9 repelling beads joined by 14 springs

Classical beads a to i move in a plane. Each of the springs ab, ag, bc, bf, bg, cd, ce, ch, de, di, ef, ei, fg, fh has the energy r²/2, and each of the 36 pairs of beads adds −ln r, r being their distance. Springs can cross. Enclose the lowest energy E₀.

Bounds are rounded outwards (lower ones down, upper ones up), the best c down, and energies in other dimensions up. Unless stated otherwise, gaps come from the printed bounds.

For any w > 0, −ln r ≥ m(w) − wr²/2 with m = (1 + ln w)/2, and equality at w = 1/r². Giving each pair a weight w leaves Σ m(w) plus a quadratic form in the positions, with the matrix Ω = L − L(w), where L is the springs' graph Laplacian and L(w) that of the weights. So Ω ⪰ 0 proves E₀ ≥ Σ m(w).

Equal weights. The degrees are 2, 4, 4, 3, 4, 4, 3, 2, 2, and det(λ − L) = λ(λ − 3)²(λ − 5)(λ² − 5λ + 3)(λ³ − 12λ² + 42λ − 39). Its lowest nonzero root, 0.6972, must cover the eigenvalue 9w of L(w), so w = 0.07746 (rounded down) and E₀ ≥ −28.05.

Paths. There are 14, 14, 7, 1 pairs at graph distances D = 1, 2, 3, 4. Try w = c/D². By Cauchy–Schwarz a pair's r² is at most D times the sum of r² along a shortest path, so it loads each spring there by c/D, shared equally among such paths. The loads, divided by c, are
bc ef: 1 + (13/3)/2 + (17/6)/3 + (1/2)/4 = 4.2361
cd fg: 1 + (5/2)/2 + (13/6)/3 + (1/4)/4 = 3.0347
ab ei: 1 + (3/2)/2 + (7/3)/3 + (3/4)/4 = 2.7153
ch fh: 1 + (7/3)/2 + 1/3 = 2.5
bf ce: 1 + (11/6)/2 + 1/3 + (1/4)/4 = 2.3125
bg de: 1 + 1/2 + (1/2)/3 = 1.6667
ag di: 1 + (1/2)/2 + (2/3)/3 + (1/4)/4 = 1.5347
Loads up to 1 keep Ω ⪰ 0, so c ≈ 0.2361. The unrounded c gives m ≈ −0.2218, −0.9150, −1.3204, −1.6081 and E₀ ≥ −26.77. Testing Ω directly allows c = 0.3417, for −20.11.

Free weights. E is convex in the Gram matrix of the beads, so its minimum in 8 dimensions is easy to find, and its unrounded distances give the best w, here rounded down.
pairs | D | r | w | m | r in 2D
ab ei | 1 | 1.748 | 0.327 | −0.0589 | 1.78
ag di | 1 | 1.099 | 0.827 | 0.4050 | 1.06
bc ef | 1 | 2.416 | 0.171 | −0.3830 | 2.46
bf ce | 1 | 1.181 | 0.716 | 0.3330 | 1.10
bg de | 1 | 1.027 | 0.947 | 0.4728 | 0.97
cd fg | 1 | 1.848 | 0.292 | −0.1155 | 1.88
ch fh | 1 | 1.425 | 0.492 | 0.1454 | 1.41
ac fi | 2 | 4.163 | 0.0577 | −0.9262 | 4.24
af ci | 2 | 2.830 | 0.124 | −0.5437 | 2.84
bd eg | 2 | 4.180 | 0.0572 | −0.9306 | 4.25
be | 2 | 3.341 | 0.0896 | −0.7062 | 3.31
bh eh | 2 | 2.352 | 0.18 | −0.3574 | 2.45
cf | 2 | 1.564 | 0.408 | 0.0518 | 1.46
cg df | 2 | 3.322 | 0.0906 | −0.7007 | 3.33
dh gh | 2 | 2.991 | 0.111 | −0.5991 | 2.99
ad gi | 3 | 5.907 | 0.0286 | −1.2772 | 6.01
ae bi | 3 | 5.057 | 0.039 | −1.1221 | 5.06
ah hi | 3 | 3.924 | 0.0649 | −0.8675 | 4.04
dg | 3 | 5.086 | 0.0386 | −1.1273 | 5.17
ai | 4 | 6.756 | 0.0219 | −1.4106 | 6.78
Ω has the diagonal 0.51, 1.473, 1.649, 0.608, 1.473, 1.649, 0.608, 0.304, 0.51, and exact elimination finds only the positive pivots 0.510, 0.585, 0.673, 0.08, 1.03, 0.214, 0.003, 0.002. So E₀ ≥ −16.244. Weights of 14 digits (<0.01 s) give −16.209, and with the best of 150 descents in 2D,
−16.209 ≤ E₀ ≤ −16.154.

Relative to the spring energy, which the virial theorem fixes at 18, the gap is 66% with equal weights, 59% with paths, 22% with the best c and 0.31% with free weights. The relaxed optimum spans 3 dimensions (numerically), with Σx² = 41.9, 2.94, 0.622 along its principal axes. The trial has Σx² = 42.9, 3.58. Of the gap, from unrounded values, 39.1% is the quadratic form Ω, and the tangents lose 60.9%, led by the rows of bf (20.2%), bg (11.2%) and cf (7.7%). The best energies found in 1D (−12.382) and in 3D (−16.208) obey the same bound.